# Decoupling the two spins with squares of Cholesky vectors: 2 electrons in 4 orbitals of Cr(SH)O₂⁺

Cr(SH)O₂⁺, trigonal planar at the metal. We keep 2 electrons in 4 localized RHF/def2-SVP orbitals, and freeze the other 54. Filled in the mean field: 1 = sp(O4). Empty: 2 = dyz(Cr), 3 = outer sp(O4), 4 = outer π(Cr–O4). Outer orbitals lie beyond the valence shells. The exchange integrals (pq|pq) listed below are rounded up, to keep the repulsion positive.

H = Σ h_pq E_pq + ½ Σ (pq|rs) (E_pq E_rs − δ_qr E_ps), where E_pq = a†_p↑ a_q↑ + a†_p↓ a_q↓. It is defined by these rounded integrals, in units of 10 millihartree, with h_pq = h_qp and (pq|rs) = (qp|rs) = (rs|pq). Any others are zero.
h11 = −213, h22 = −75, h33 = −28, h44 = 66, h13 = 22, h24 = 16
(11|11) = 90, (11|22) = 31, (11|33) = 71, (11|44) = 74, (22|22) = 68, (22|33) = 28, (22|44) = 36, (33|33) = 62, (33|44) = 58, (44|44) = 71
(12|12) = 2, (13|13) = 15, (14|14) = 10, (23|23) = 1, (24|24) = 3, (34|34) = 4
(11|13) = −22, (11|24) = −9, (22|13) = −3, (22|24) = 5, (33|13) = −14, (33|24) = −6, (44|13) = −16, (44|24) = −7
(12|14) = −3, (12|34) = 2, (13|24) = 3, (14|23) = 1, (14|34) = −5, (23|34) = −1

Proved bounds are rounded outwards, and the gaps between them come from the printed numbers. Means, estimates and other approximate numbers below are rounded one at a time, so a list of them can miss its exact total in the last digit, and one that shows as zero may just be small. The bounds and gains that are used to compare choices come from unrounded coefficients, so a proof with rounded ones can differ from them. Choices that are combined are tuned again together, so their gains do not simply add.

The aim is to bound the lowest energy E of 2 electrons from below. Every level has a state with one electron of each spin. One spin then has 4 states, against 16 for both together. So the plan is to pay for the repulsion between opposite spins with squares, and to solve what is left for each spin exactly.

## A trial state

H is small enough to diagonalize numerically, so we use the ground state and its energy to choose a short trial state, allowing up to seven configurations and 26 determinants in all. For an upper bound, mix these configurations, where |0↑0↓⟩ means a†_2↑ a†_4↓ acting on the vacuum, and so on:
φ1 = |2000⟩
φ2 = |0020⟩
φ3 = |0002⟩
φ4 = |0↑0↓⟩ − |0↓0↑⟩
The determinant |2000⟩ has the energy −2·213 + 90 = −336. By the Slater–Condon rules, the lower triangle of ⟨φi|H + 336|φj⟩ is
φ1: 0
φ2: 15, 342
φ3: 10, 4, 539
φ4: −6, −2, 18, 732
Take ψ = 100 φ1 − 4 φ2 − 2 φ3 + φ4. Then ⟨ψ|H + 336|ψ⟩ = −8832 and ⟨ψ|ψ⟩ = 10022, so E ≤ −336 − 8832/10022 ≤ −336.88.

## The repulsion between the spins

For one spin, let δn1 be the occupation of orbital 1 less its value in φ1, let T12 = a†_1 a_2 + a†_2 a_1, and so on, and let X_pq be δn_p for p = q and T_pq for p < q. Then
H = −90 + H↑ + H↓ + C, with C = Σ (pq|rs) X_pq↑ X_rs↓.
Here H↑ has all the terms that act only on up electrons, along with the mean field of the down electrons in φ1, and likewise H↓. Eliminate δn4, since the δn add up to zero, and factorize C by Cholesky's method, each time taking the largest remaining diagonal element among the T that excite φ1. With the vectors rounded, and their weights lowered to keep the rest positive,
C = 14.9 L1↑ L1↓ + 9.9 L2↑ L2↓ + 1.1 L3↑ L3↓ + C′
L1 = T13 − 0.4 δn1 + 0.87 δn2 + 0.13 δn3 + 0.2 T24
L2 = T14 − 0.3 T12 + 0.1 T23 − 0.5 T34
L3 = T12 − 0.03 T14 + 0.27 T23 + 0.46 T34
Exact elimination shows that the matrix of C′ is positive too, so C′ is a sum of more such terms.

## The plain squares

The square (L↑ + L↓)² shows that L↑ L↓ ≥ −½ L↑² − ½ L↓². Using this for every term cancels the repulsion within each spin too, and leaves each spin the one-electron operator
F = −136.5 − 91.5 δn1 − 50 δn2 + 73 δn3 + 170 δn4 − 1.5 T13 + T24
Its lowest eigenvalue, rounded down and checked in exact arithmetic, gives Onsager's bound, E ≥ −90 − 2·136.52 = −363.04, which is about 26.16 below the upper bound. In φ1, each T_ia from a filled to an empty orbital has ⟨T_ia²⟩ = 1, so these squares have the mean Σ (ia|ia) = 2 + 15 + 10 = 27.

## Squares that nearly vanish

Let A be the anti-Hermitian partner of L, with a†_i a_a − a†_a a_i in place of each such T_ia, and no other terms. Then L + A annihilates φ1. For any w > 0 and any y,
w |L↑ + y A↑ + L↓/4w|² = ½ L↑ L↓ + w |L↑ + y A↑|² + L↓²/16w,
where |B|² = B†B, and the same square with the spins exchanged pays for the other half. The plain square has w = ¼ and y = 0. With y near 1, a larger w lowers φ1 less, but lowers the state that L excites more. Suppose that L has the weight K, and that the state excited by its first T lies Δ above φ1 in F. If nothing else mattered, the best values would be w = √(Δ² + K²)/4K and y = Δ/√(Δ² + K²), and would raise the bound by K + Δ − √(Δ² + K²).

That estimate takes each vector alone, and ignores all other states and terms. The last column is what each really adds to those above it, with every w and y tuned (computed, not proved).

| vector | K | Δ | estimated w | estimated gain | computed gain |
| --- | --- | --- | --- | --- | --- |
| L1 | 14.9 | 164.5 | 2.8 | 14.23 | 13.76 |
| L2 | 9.9 | 261.5 | 6.6 | 9.71 | 9.83 |
| L3 | 1.1 | 41.5 | 9.4 | 1.09 | 0.75 |

Treat L1, L2 and L3, and keep the plain squares for the rest. Each spin is then left with the matrix F − Σ K (w |L + y A|² + L²/16w − ½ L²). Rounding can spoil the best w and y, so for a proof we tune them three times, with different safety margins, and keep the best rounded set.
Tuning gives (w, y) = (1.19, 1) for L1, (w, y) = (1.86, 0.99) for L2 and (w, y) = (0.75, 0.94) for L3. With one spin's occupations written in a row, the diagonal elements of its matrix are then about
1000: −124.3, 0100: −122.2, 0010: −43.1, 0001: 51.0
Its lowest eigenvector has a weight of about 1.00 on the mean field, and its lowest eigenvalue is at least −124.35. So E ≥ −90 − 2·124.35 = −338.7.

The lower bound is at most 1.82 below the upper bound. Evaluating each nonnegative part in ψ shows where that slack lies.

| part | slack |
| --- | --- |
| the squares for L1 | 0.63 |
| the squares for L2 | 0.33 |
| the squares for L3 | 0.19 |
| the plain squares for the rest of C | 0.24 |
| each spin's matrix, above its lowest eigenvalue | 0.43 |

We also tried measuring each X in the squares from a new centre, found by a numerical search. A proof with the new centres raises the bound by only about 0.10, so keep the simpler one.

## Result

So −338.70 ≤ E ≤ −336.88 is proved for this Hamiltonian. The window is 1.82 wide (about 18 millihartree), against the 0.88 by which the upper bound lies below the mean-field determinant. Diagonalizing in floating point gives E ≈ −336.91, which isn't part of the proof.

# The same method for one C–C π bond and one C–C σ bond of azete

Azete (C₃H₃N, SMILES C1=CN=C1, with its heavy atoms numbered from the left). Bond lengths in Å: C1–C2 1.33; C1–C4 1.53. We keep 4 electrons in 4 localized RHF/6-31G* orbitals, and freeze the other 24. Filled in the mean field: 1 = σ(C1–C4), 2 = π(C1–C2). Empty: 3 = π*(C1–C2), 4 = σ*(C1–C4). The exchange integrals (pq|pq) listed below are rounded up, to keep the repulsion positive.

H = Σ h_pq E_pq + ½ Σ (pq|rs) (E_pq E_rs − δ_qr E_ps), where E_pq = a†_p↑ a_q↑ + a†_p↓ a_q↓. It is defined by these rounded integrals, in millihartree, with h_pq = h_qp and (pq|rs) = (qp|rs) = (rs|pq). Any others are zero.
h11 = −2179, h22 = −1624, h33 = −1320, h44 = −1278, h14 = −118, h23 = −176
(11|11) = 694, (11|22) = 389, (11|33) = 389, (11|44) = 630, (22|22) = 465, (22|33) = 470, (22|44) = 391, (33|33) = 505, (33|44) = 394, (44|44) = 625
(12|12) = 19, (13|13) = 18, (14|14) = 154, (23|23) = 139, (24|24) = 14, (34|34) = 17
(11|14) = −5, (11|23) = 92, (22|14) = 68, (22|23) = 9, (33|14) = 75, (33|23) = −12, (44|23) = 95
(12|13) = 18, (12|24) = 13, (12|34) = 15, (13|24) = 13, (13|34) = 16, (14|23) = 44, (24|34) = 14

The aim is to bound the lowest energy E of 4 electrons from below. Every level has a state with two electrons of each spin. One spin then has 6 states, against 36 for both together.

## A trial state

H is small enough to diagonalize numerically, so we use the ground state and its energy to choose a short trial state, allowing up to seven configurations and 26 determinants in all. For an upper bound, mix these configurations, where |2200⟩ means a†_1↑ a†_1↓ a†_2↑ a†_2↓ acting on the vacuum, and so on:
φ1 = |2200⟩
φ2 = |2020⟩
φ3 = |0202⟩
φ4 = |↑↑↓↓⟩ − 2|↑↓↑↓⟩ + |↑↓↓↑⟩ + |↓↑↑↓⟩ − 2|↓↑↓↑⟩ + |↓↓↑↑⟩
φ5 = |0022⟩
The determinant |2200⟩ has the energy −2·2179 − 2·1624 + 694 + 465 + 4·389 − 2·19 = −4929. By the Slater–Condon rules, the lower triangle of ⟨φi|H + 4929|φj⟩ is
φ1: 0
φ2: 139, 650
φ3: 154, 0, 1751
φ4: 264, 174, 174, 15882
φ5: 0, 154, 139, 264, 2405
Take ψ = 200 φ1 − 40 φ2 − 17 φ3 − 3 φ4 + 4 φ5. Then ⟨ψ|H + 4929|ψ⟩ = −1875555 and ⟨ψ|ψ⟩ = 42013, so E ≤ −4929 − 1875555/42013 ≤ −4973.6.

## The repulsion between the spins

For one spin, let δn1 be the occupation of orbital 1 less its value in φ1, let T12 = a†_1 a_2 + a†_2 a_1, and so on, and let X_pq be δn_p for p = q and T_pq for p < q. Then
H = −1937 + H↑ + H↓ + C, with C = Σ (pq|rs) X_pq↑ X_rs↓.
Eliminate δn4, since the δn add up to zero, and factorize C by Cholesky's method, each time taking the largest remaining diagonal element among the T that excite φ1. With the vectors rounded, and their weights lowered to keep the rest positive,
C = 153 L1↑ L1↓ + 125 L2↑ L2↓ + 17 L3↑ L3↓ + 5 L4↑ L4↓ + C′
L1 = T14 − 0.03 δn1 + 0.44 δn2 + 0.49 δn3 + 0.29 T23
L2 = T23 − 0.01 δn1 − 0.84 δn2 − 1.02 δn3
L3 = T13 + T12 + 0.72 T24 + 0.89 T34
L4 = T24 + 0.15 T12 + 0.15 T13 + 0.6 T34
Exact elimination shows that the matrix of C′ is positive too, so C′ is a sum of more such terms.

## The plain squares

The square (L↑ + L↓)² shows that L↑ L↓ ≥ −½ L↑² − ½ L↓². Using this for every term cancels the repulsion within each spin too, and leaves each spin the one-electron operator
F = −1658.5 − 455.5 δn1 − 234.5 δn2 + 58.5 δn3 + 359 δn4 − 4 T14 + 11.5 T23
Its lowest eigenvalue, rounded down and checked in exact arithmetic, gives Onsager's bound, E ≥ −1937 − 2·1659 = −5255, which is about 281.4 below the upper bound. In φ1, each T_ia from a filled to an empty orbital has ⟨T_ia²⟩ = 1, so these squares have the mean Σ (ia|ia) = 18 + 154 + 139 + 14 = 325.

## Squares that nearly vanish

The last column is what each really adds to those above it, with every w and y tuned (computed, not proved).

| vector | K | Δ | estimated w | estimated gain | computed gain |
| --- | --- | --- | --- | --- | --- |
| L1 | 153 | 814.5 | 1.4 | 138.8 | 141.5 |
| L2 | 125 | 293 | 0.6 | 99.5 | 83.0 |
| L3 | 17 | 514 | 7.6 | 16.7 | 24.6 |
| L4 | 5 | 593.5 | 29.7 | 5.0 | 2.9 |

Treat L1, L2, L3 and L4, and keep the plain squares for the rest.
Tuning gives (w, y) = (0.83, 0.92) for L1, (w, y) = (0.44, 0.87) for L2, (w, y) = (1.19, 1.14) for L3 and (w, y) = (2.3, 0.84) for L4. With one spin's occupations written in a row, the diagonal elements of its matrix are then about
1100: −1532, 1010: −1509, 0110: −1278, 1001: −1184, 0101: −1224, 0011: −1303
Its lowest eigenvector has a weight of about 0.88 on the mean field, and its lowest eigenvalue is at least −1533. So E ≥ −1937 − 2·1533 = −5003.

The lower bound is at most 29.4 below the upper bound.

| part | slack |
| --- | --- |
| the squares for L1 | 6.2 |
| the squares for L2 | 5.0 |
| the squares for L3 | 4.9 |
| the squares for L4 | 1.3 |
| the plain squares for the rest of C | 5.7 |
| each spin's matrix, above its lowest eigenvalue | 6.1 |
| rounding of the total and of the rows above | 0.2 |

We also tried measuring each X in the squares from a new centre, found by a numerical search. A proof with the new centres raises the bound by only about 2.8, so keep the simpler one.

## Result

So −5003.0 ≤ E ≤ −4973.6 is proved for this Hamiltonian. The window is 29.4 millihartree wide, against the 44.6 by which the upper bound lies below the mean-field determinant. Diagonalizing in floating point gives E ≈ −4974.0, which isn't part of the proof.

# The same method for 6 electrons in 6 orbitals of CaSe at 2.44 Å

CaSe, with its nuclei 2.44 Å apart along z. We keep 6 electrons in 6 localized RHF/def2-TZVP orbitals, and freeze the other 48. Filled in the mean field: 1 = σ(Ca–Se), 2 = px(Se), 3 = py(Se). Empty: 4 = px(Ca), 5 = py(Ca), 6 = σ*(Ca–Se). The exchange integrals (pq|pq) listed below are rounded up, to keep the repulsion positive.

H = Σ h_pq E_pq + ½ Σ (pq|rs) (E_pq E_rs − δ_qr E_ps), where E_pq = a†_p↑ a_q↑ + a†_p↓ a_q↓. It is defined by these rounded integrals, in units of 5 millihartree, with h_pq = h_qp and (pq|rs) = (qp|rs) = (rs|pq). Any others are zero.
h11 = −466, h22 = −382, h33 = −382, h44 = −206, h55 = −206, h66 = −266, h16 = 59, h24 = 37, h35 = 37
(11|11) = 95, (11|22) = 72, (11|33) = 72, (11|44) = 40, (11|55) = 40, (11|66) = 56, (22|22) = 73, (22|33) = 65, (22|44) = 37, (22|55) = 35, (22|66) = 49, (33|33) = 73, (33|44) = 35, (33|55) = 37, (33|66) = 49, (44|44) = 40, (44|55) = 36, (44|66) = 38, (55|55) = 40, (55|66) = 38, (66|66) = 45
(12|12) = 11, (13|13) = 11, (14|14) = 2, (15|15) = 2, (16|16) = 9, (23|23) = 4, (24|24) = 4, (25|25) = 1, (26|26) = 3, (34|34) = 1, (35|35) = 4, (36|36) = 3, (45|45) = 3, (46|46) = 7, (56|56) = 7
(11|16) = −16, (11|24) = −7, (11|35) = −7, (22|16) = −11, (22|24) = −9, (22|35) = −8, (33|16) = −11, (33|24) = −8, (33|35) = −9, (44|16) = 1, (44|24) = 1, (55|16) = 1, (55|35) = 1, (66|16) = −4, (66|24) = −2, (66|35) = −2
(12|14) = −1, (12|46) = 4, (13|15) = −1, (13|56) = 4, (14|26) = 1, (14|46) = 2, (15|36) = 1, (15|56) = 2, (16|24) = 4, (16|35) = 4, (23|25) = −1, (23|34) = −1, (23|45) = 1, (24|35) = 3, (26|46) = 2, (36|56) = 2

The aim is to bound the lowest energy E of 6 electrons from below. Every level has a state with three electrons of each spin. One spin then has 20 states, against 400 for both together.

## A trial state

H is small enough to diagonalize numerically, so we use the ground state and its energy to choose a short trial state, allowing up to seven configurations and 26 determinants in all. For an upper bound, mix these configurations, where |↑↓2↑0↓⟩ means a†_1↑ a†_2↓ a†_3↑ a†_3↓ a†_4↑ a†_6↓ acting on the vacuum, and so on:
φ1 = |222000⟩
φ2 = |↑2↑0↓↓⟩ − 2|↑2↓0↑↓⟩ + |↑2↓0↓↑⟩ + |↓2↑0↑↓⟩ − 2|↓2↑0↓↑⟩ + |↓2↓0↑↑⟩ + |↑↑2↓0↓⟩ − 2|↑↓2↑0↓⟩ + |↑↓2↓0↑⟩ + |↓↑2↑0↓⟩ − 2|↓↑2↓0↑⟩ + |↓↓2↑0↑⟩
φ3 = |022002⟩
φ4 = |2↑↑↓↓0⟩ − |2↑↓↓↑0⟩ − |2↓↑↑↓0⟩ + |2↓↓↑↑0⟩
φ5 = |220020⟩ + |202200⟩
φ6 = |22↑0↓0⟩ − |22↓0↑0⟩ + |2↑2↓00⟩ − |2↓2↑00⟩
φ7 = |220002⟩ + |202002⟩
The determinant |222000⟩ has the energy −2·466 − 2·382 − 2·382 + 95 + 73 + 73 + 4·72 + 4·72 + 4·65 − 2·11 − 2·11 − 2·4 = −1435. By the Slater–Condon rules, the lower triangle of ⟨φi|H + 1435|φj⟩ is
φ1: 0
φ2: 48, 3672
φ3: 9, 0, 198
φ4: −12, −48, 0, 370
φ5: 8, 0, 0, −20, 190
φ6: 0, 132, 0, −60, 40, 148
φ7: 6, −48, 22, 0, 14, 8, 172
Take ψ = 200 φ1 − 3 φ2 − 8 φ3 + 7 φ4 − 9 φ5 + 8 φ6 − 6 φ7. Then ⟨ψ|H + 1435|ψ⟩ = −81448 and ⟨ψ|ψ⟩ = 40966, so E ≤ −1435 − 81448/40966 ≤ −1436.98.

## The repulsion between the spins

For one spin, let δn1 be the occupation of orbital 1 less its value in φ1, let T12 = a†_1 a_2 + a†_2 a_1, and so on, and let X_pq be δn_p for p = q and T_pq for p < q. Then
H = −659 + H↑ + H↓ + C, with C = Σ (pq|rs) X_pq↑ X_rs↓.
Eliminate δn6, since the δn add up to zero, and factorize C by Cholesky's method, each time taking the largest remaining diagonal element among the T that excite φ1. Stop at a limit of seven vectors. With the vectors rounded, and their weights lowered to keep the rest positive,
C = 8.9 L1↑ L1↓ + 2.9 L2↑ L2↓ + 2.9 L3↑ L3↓ + 2.2 L4↑ L4↓ + 1.6 L5↑ L5↓ + 1.6 L6↑ L6↓ + 1.5 L7↑ L7↓ + C′
L1 = T16 − 1.33 δn1 − 0.78 δn2 − 0.78 δn3 + 0.56 δn4 + 0.56 δn5 + 0.44 T24 + 0.44 T35
L2 = T26 + 0.33 T14 + 0.67 T46
L3 = T36 + 0.33 T15 + 0.67 T56
L4 = T24 + 0.09 δn1 − 1.73 δn2 − 1.29 δn3 + 0.35 δn4 − 0.08 δn5 + 0.04 T16 + 0.56 T35
L5 = T14 − 0.59 T12 + 0.03 T26 + 0.81 T46
L6 = T15 − 0.59 T13 + 0.03 T36 + 0.81 T56
L7 = T35 + 0.06 δn1 − 0.51 δn2 − 1.48 δn3 − 0.39 δn4 + 0.57 δn5 + 0.02 T16 + 0.03 T24
Exact elimination shows that the matrix of C′ is positive too, so C′ is a sum of more such terms.

## The plain squares

The square (L↑ + L↓)² shows that L↑ L↓ ≥ −½ L↑² − ½ L↓². Using this for every term cancels the repulsion within each spin too, and leaves each spin the one-electron operator
F = −402.5 − 53 δn1 − 10 δn2 − 10 δn3 − 10.5 δn4 − 10.5 δn5 + 5 δn6 − 9 T16 − 7 T24 − 7 T35
Its lowest eigenvalue, rounded down and checked in exact arithmetic, gives Onsager's bound, E ≥ −659 − 2·418.38 = −1495.76, which is about 58.78 below the upper bound. In φ1, each T_ia from a filled to an empty orbital has ⟨T_ia²⟩ = 1, so these squares have the mean Σ (ia|ia) = 2 + 2 + 9 + 4 + 1 + 3 + 1 + 4 + 3 = 29.

## Squares that nearly vanish

The last column is what each really adds to those above it, with every w and y tuned (computed, not proved).

| vector | K | Δ | estimated w | estimated gain | computed gain |
| --- | --- | --- | --- | --- | --- |
| L1 | 8.9 | 58 | 1.6 | 8.22 | 8.88 |
| L2 | 2.9 | 15 | 1.3 | 2.62 | 2.48 |
| L3 | 2.9 | 15 | 1.3 | 2.62 | 2.33 |
| L4 | 2.2 | −0.5 | no room | no room | 0.33 |
| L5 | 1.6 | 42.5 | 6.6 | 1.57 | 1.79 |
| L6 | 1.6 | 42.5 | 6.6 | 1.57 | 1.72 |
| L7 | 1.5 | −0.5 | no room | no room | 0.13 |

Treat L1, L2, L3, L5 and L6, and keep the plain squares for the rest.
Tuning gives (w, y) = (0.27, 0.96) for L1, (w, y) = (0.54, 1.52) for L2, (w, y) = (0.54, 1.52) for L3, (w, y) = (0.66, 2.16) for L5 and (w, y) = (0.66, 2.16) for L6. With one spin's occupations written in a row, the lowest diagonal elements of its matrix are then about
111000: −399.2, 110100: −401.3, 101100: −402.1, 110010: −402.1, 101010: −401.3, 100110: −405.1, 100101: −408.5, 100011: −408.5
Its lowest eigenvector has a weight of about 0.06 on the mean field, and its lowest eigenvalue is at least −409.76. So E ≥ −659 − 2·409.76 = −1478.52.

The lower bound is at most 41.54 below the upper bound.

| part | slack |
| --- | --- |
| the squares for L1 | 4.29 |
| the squares for L2 | 1.38 |
| the squares for L3 | 1.38 |
| the squares for L5 | 3.09 |
| the squares for L6 | 3.09 |
| the plain squares for the rest of C | 7.94 |
| each spin's matrix, above its lowest eigenvalue | 20.36 |
| rounding of the total and of the rows above | 0.01 |

## Recentring

Each spin can now move away from the mean field without paying for the repulsion between the two spins' displacements. To make it pay, measure each X from a new centre x. Then
C = Σ (pq|rs) [(X↑ − x)_pq (X↓ − x)_rs + x_pq (X↑ + X↓ − x)_rs].
Treat the first term as before, with the same A, and give each spin its own linear term and half of the constant. The best centres are the means of the X in the lowest state, or mixture of states, that results.

In the present eigenvector, the largest means are about −0.70 for δn2, 0.90 for T24 and 0.90 for T35. With every vector treated, and the centres tuned to suit, going back to the plain square would lose about 1.19 for L4 and 0.81 for L7 (computed, not proved). So treat L4 and L7 too. For that choice, a numerical search leads to the centres −0.08 for δn2, −0.08 for δn3, 0.07 for δn4, 0.08 for δn5, 0.01 for δn6, 0.03 for T24 and −0.02 for T35.
Tuning gives (w, y) = (0.4, 0.77) for L1, (w, y) = (0.82, 1.04) for L2, (w, y) = (0.82, 1.03) for L3, (w, y) = (0.33, 0.61) for L4, (w, y) = (0.73, 1.04) for L5, (w, y) = (0.76, 1.02) for L6 and (w, y) = (0.34, 0.81) for L7. With one spin's occupations written in a row, the lowest diagonal elements of its matrix are then about
111000: −394.2, 110100: −389.7, 101100: −391.2, 110010: −391.8, 101010: −389.6, 100110: −390.8, 100101: −393.5, 100011: −393.9
Its lowest eigenvector has a weight of about 0.91 on the mean field, and its lowest eigenvalue is at least −394.51. So E ≥ −659 − 2·394.51 = −1448.02.

The lower bound is at most 11.04 below the upper bound.

| part | slack |
| --- | --- |
| the squares for L1 | 3.14 |
| the squares for L2 | 0.34 |
| the squares for L3 | 0.34 |
| the squares for L4 | 1.28 |
| the squares for L5 | 0.35 |
| the squares for L6 | 0.34 |
| the squares for L7 | 0.62 |
| the plain squares for the rest of C | 3.89 |
| each spin's matrix, above its lowest eigenvalue | 0.74 |

## Result

So −1448.02 ≤ E ≤ −1436.98 is proved for this Hamiltonian. The window is 11.04 wide (about 55 millihartree), against the 1.98 by which the upper bound lies below the mean-field determinant. Diagonalizing in floating point gives E ≈ −1437.23, which isn't part of the proof.

# The same method for 6 electrons in 6 orbitals of CaSe at 3.15 Å

CaSe, with its nuclei 3.15 Å apart along z. We keep 6 electrons in 6 localized RHF/def2-TZVP orbitals, and freeze the other 48. Filled in the mean field: 1 = σ(Ca–Se), 2 = px(Se), 3 = py(Se). Empty: 4 = px(Ca), 5 = py(Ca), 6 = σ*(Ca–Se). The exchange integrals (pq|pq) listed below are rounded up, to keep the repulsion positive.

H = Σ h_pq E_pq + ½ Σ (pq|rs) (E_pq E_rs − δ_qr E_ps), where E_pq = a†_p↑ a_q↑ + a†_p↓ a_q↓. It is defined by these rounded integrals, in millihartree, with h_pq = h_qp and (pq|rs) = (qp|rs) = (rs|pq). Any others are zero.
h11 = −1607, h22 = −1802, h33 = −1802, h44 = −909, h55 = −909, h66 = −1437, h16 = 399, h24 = 141, h35 = 141
(11|11) = 286, (11|22) = 268, (11|33) = 268, (11|44) = 185, (11|55) = 185, (11|66) = 258, (22|22) = 379, (22|33) = 338, (22|44) = 155, (22|55) = 150, (22|66) = 268, (33|33) = 379, (33|44) = 150, (33|55) = 155, (33|66) = 268, (44|44) = 202, (44|55) = 178, (44|66) = 175, (55|55) = 202, (55|66) = 175, (66|66) = 254
(12|12) = 19, (13|13) = 19, (14|14) = 19, (15|15) = 19, (16|16) = 74, (23|23) = 21, (24|24) = 13, (25|25) = 2, (26|26) = 13, (34|34) = 2, (35|35) = 13, (36|36) = 13, (45|45) = 12, (46|46) = 25, (56|56) = 25
(11|16) = −49, (11|24) = −12, (11|35) = −12, (22|16) = −92, (22|24) = −43, (22|35) = −36, (33|16) = −92, (33|24) = −36, (33|35) = −43, (44|16) = 23, (44|24) = 8, (44|35) = 5, (55|16) = 23, (55|24) = 5, (55|35) = 8, (66|16) = −55, (66|24) = −18, (66|35) = −18
(12|14) = 6, (12|26) = −9, (12|46) = 10, (13|15) = 6, (13|36) = −9, (13|56) = 10, (14|26) = 5, (14|46) = 20, (15|36) = 5, (15|56) = 20, (16|24) = 23, (16|35) = 23, (23|25) = −4, (23|34) = −4, (23|45) = 3, (24|35) = 10, (25|34) = 1, (25|45) = 2, (26|46) = 1, (34|45) = 2, (36|56) = 1

The aim is to bound the lowest energy E of 6 electrons from below. Every level has a state with three electrons of each spin. One spin then has 20 states, against 400 for both together.

## A trial state

H is small enough to diagonalize numerically, so we use the ground state and its energy to choose a short trial state, allowing up to seven configurations and 26 determinants in all. For an upper bound, mix these configurations, where |↑2↓0↑↓⟩ means a†_1↑ a†_2↑ a†_2↓ a†_3↓ a†_5↑ a†_6↓ acting on the vacuum, and so on:
φ1 = |222000⟩
φ2 = |022002⟩
φ3 = |↑2↑0↓↓⟩ − 2|↑2↓0↑↓⟩ + |↑2↓0↓↑⟩ + |↓2↑0↑↓⟩ − 2|↓2↑0↓↑⟩ + |↓2↓0↑↑⟩ + |↑↑2↓0↓⟩ − 2|↑↓2↑0↓⟩ + |↑↓2↓0↑⟩ + |↓↑2↑0↓⟩ − 2|↓↑2↓0↑⟩ + |↓↓2↑0↑⟩
φ4 = |22↑0↓0⟩ − |22↓0↑0⟩ + |2↑2↓00⟩ − |2↓2↑00⟩
φ5 = |220002⟩ + |202002⟩
φ6 = |022200⟩ + |022020⟩
φ7 = |2↑↑↓↓0⟩ − |2↑↓↓↑0⟩ − |2↓↑↑↓0⟩ + |2↓↓↑↑0⟩
The determinant |222000⟩ has the energy −2·1607 − 2·1802 − 2·1802 + 286 + 379 + 379 + 4·268 + 4·268 + 4·338 − 2·19 − 2·19 − 2·21 = −6000. By the Slater–Condon rules, the lower triangle of ⟨φi|H + 6000|φj⟩ is
φ1: 0
φ2: 74, 332
φ3: 276, 156, 8820
φ4: 0, 0, 1380, 704
φ5: 26, 38, −120, 4, 424
φ6: 38, 50, −120, −24, 0, 892
φ7: −38, 0, −432, −304, 0, 0, 2078
Take ψ = 100 φ1 − 18 φ2 − 4 φ3 + 7 φ4 − 5 φ5 − 3 φ6 + 2 φ7. Then ⟨ψ|H + 6000|ψ⟩ = −292204 and ⟨ψ|ψ⟩ = 10988, so E ≤ −6000 − 292204/10988 ≤ −6026.5.

## The repulsion between the spins

For one spin, let δn1 be the occupation of orbital 1 less its value in φ1, let T12 = a†_1 a_2 + a†_2 a_1, and so on, and let X_pq be δn_p for p = q and T_pq for p < q. Then
H = −2792 + H↑ + H↓ + C, with C = Σ (pq|rs) X_pq↑ X_rs↓.
Eliminate δn6, since the δn add up to zero, and factorize C by Cholesky's method, each time taking the largest remaining diagonal element among the T that excite φ1. Stop at a limit of seven vectors. With the vectors rounded, and their weights lowered to keep the rest positive,
C = 73 L1↑ L1↓ + 18 L2↑ L2↓ + 18 L3↑ L3↓ + 11 L4↑ L4↓ + 11 L5↑ L5↓ + 5 L6↑ L6↓ + 4 L7↑ L7↓ + C′
L1 = T16 + 0.08 δn1 − 0.5 δn2 − 0.5 δn3 + 1.05 δn4 + 1.05 δn5 + 0.31 T24 + 0.31 T35
L2 = T14 + 0.32 T12 + 0.26 T26 + 1.05 T46
L3 = T15 + 0.32 T13 + 0.26 T36 + 1.05 T56
L4 = T26 − 0.89 T12 + 0.03 T14 − 0.33 T46
L5 = T36 − 0.89 T13 + 0.03 T15 − 0.33 T56
L6 = T24 + 0.7 δn1 − 2.29 δn2 − 1.12 δn3 + 0.37 δn4 − 0.13 δn5 + 0.06 T16 + 0.5 T35
L7 = T35 + 0.52 δn1 − 0.2 δn2 − 2.3 δn3 − 0.36 δn4 + 0.54 δn5 + 0.05 T16 + 0.1 T24
Exact elimination shows that the matrix of C′ is positive too, so C′ is a sum of more such terms.

## The plain squares

The square (L↑ + L↓)² shows that L↑ L↓ ≥ −½ L↑² − ½ L↓². Using this for every term cancels the repulsion within each spin too, and leaves each spin the one-electron operator
F = −1688 − 181 δn1 − 55.5 δn2 − 55.5 δn3 − 65.5 δn4 − 65.5 δn5 − 51 δn6 − 26 T16 − 26 T24 − 26 T35
Its lowest eigenvalue, rounded down and checked in exact arithmetic, gives Onsager's bound, E ≥ −2792 − 2·1756 = −6304, which is about 277.5 below the upper bound. In φ1, each T_ia from a filled to an empty orbital has ⟨T_ia²⟩ = 1, so these squares have the mean Σ (ia|ia) = 19 + 19 + 74 + 13 + 2 + 13 + 2 + 13 + 13 = 168.

## Squares that nearly vanish

The last column is what each really adds to those above it, with every w and y tuned (computed, not proved).

| vector | K | Δ | estimated w | estimated gain | computed gain |
| --- | --- | --- | --- | --- | --- |
| L1 | 73 | 130 | 0.5 | 53.9 | 44.9 |
| L2 | 18 | 115.5 | 1.6 | 16.6 | 5.4 |
| L3 | 18 | 115.5 | 1.6 | 16.6 | 5.7 |
| L4 | 11 | 4.5 | 0.3 | 3.6 | 1.8 |
| L5 | 11 | 4.5 | 0.3 | 3.6 | 1.5 |
| L6 | 5 | −10 | no room | no room | 0.5 |
| L7 | 4 | −10 | no room | no room | 0.5 |

Treat L1, and keep the plain squares for the rest.
Tuning gives (w, y) = (0.26, 0.81) for L1. With one spin's occupations written in a row, the lowest diagonal elements of its matrix are then about
110100: −1680, 101100: −1682, 110010: −1682, 100110: −1698, 110001: −1682, 101001: −1682, 100101: −1698, 100011: −1698
Its lowest eigenvector has a weight of about 0.06 on the mean field, and its lowest eigenvalue is at least −1733.6. So E ≥ −2792 − 2·1733.6 = −6259.2.

The lower bound is at most 232.7 below the upper bound.

| part | slack |
| --- | --- |
| the squares for L1 | 17.1 |
| the plain squares for the rest of C | 85.8 |
| each spin's matrix, above its lowest eigenvalue | 129.7 |
| rounding of the total and of the rows above | 0.1 |

## Recentring

Each spin can now move away from the mean field without paying for the repulsion between the two spins' displacements. To make it pay, measure each X from a new centre x.

In the present eigenvector, the largest means are about −0.70 for δn2, 0.91 for T24 and 0.91 for T35. With every vector treated, and the centres tuned to suit, going back to the plain square would lose about 10.4 for L2, 10.5 for L3, 3.8 for L4, 3.8 for L5, 4.7 for L6 and 3.8 for L7 (computed, not proved). So treat L2, L3, L4, L5, L6 and L7 too. For that choice, a numerical search leads to the centres −0.06 for δn1, −0.11 for δn2, −0.12 for δn3, 0.06 for δn4, 0.06 for δn5, 0.17 for δn6, −0.24 for T16, 0.21 for T24 and 0.16 for T35.
Tuning gives (w, y) = (0.35, 0.67) for L1, (w, y) = (0.47, 0.94) for L2, (w, y) = (0.48, 0.94) for L3, (w, y) = (0.38, 0.7) for L4, (w, y) = (0.38, 0.69) for L5, (w, y) = (0.39, 0.87) for L6 and (w, y) = (0.4, 1) for L7. With one spin's occupations written in a row, the lowest diagonal elements of its matrix are then about
111000: −1646, 101100: −1626, 110010: −1628, 110001: −1647, 101001: −1647, 100101: −1635, 100011: −1636, 000111: −1624
Its lowest eigenvector has a weight of about 0.89 on the mean field, and its lowest eigenvalue is at least −1648.4. So E ≥ −2792 − 2·1648.4 = −6088.8.

The lower bound is at most 62.3 below the upper bound.

| part | slack |
| --- | --- |
| the squares for L1 | 10.7 |
| the squares for L2 | 4.7 |
| the squares for L3 | 4.6 |
| the squares for L4 | 3.4 |
| the squares for L5 | 3.4 |
| the squares for L6 | 5.3 |
| the squares for L7 | 3.0 |
| the plain squares for the rest of C | 21.1 |
| each spin's matrix, above its lowest eigenvalue | 6.1 |

## Result

So −6088.8 ≤ E ≤ −6026.5 is proved for this Hamiltonian. The window is 62.3 millihartree wide, against the 26.5 by which the upper bound lies below the mean-field determinant. Diagonalizing in floating point gives E ≈ −6028.8, which isn't part of the proof.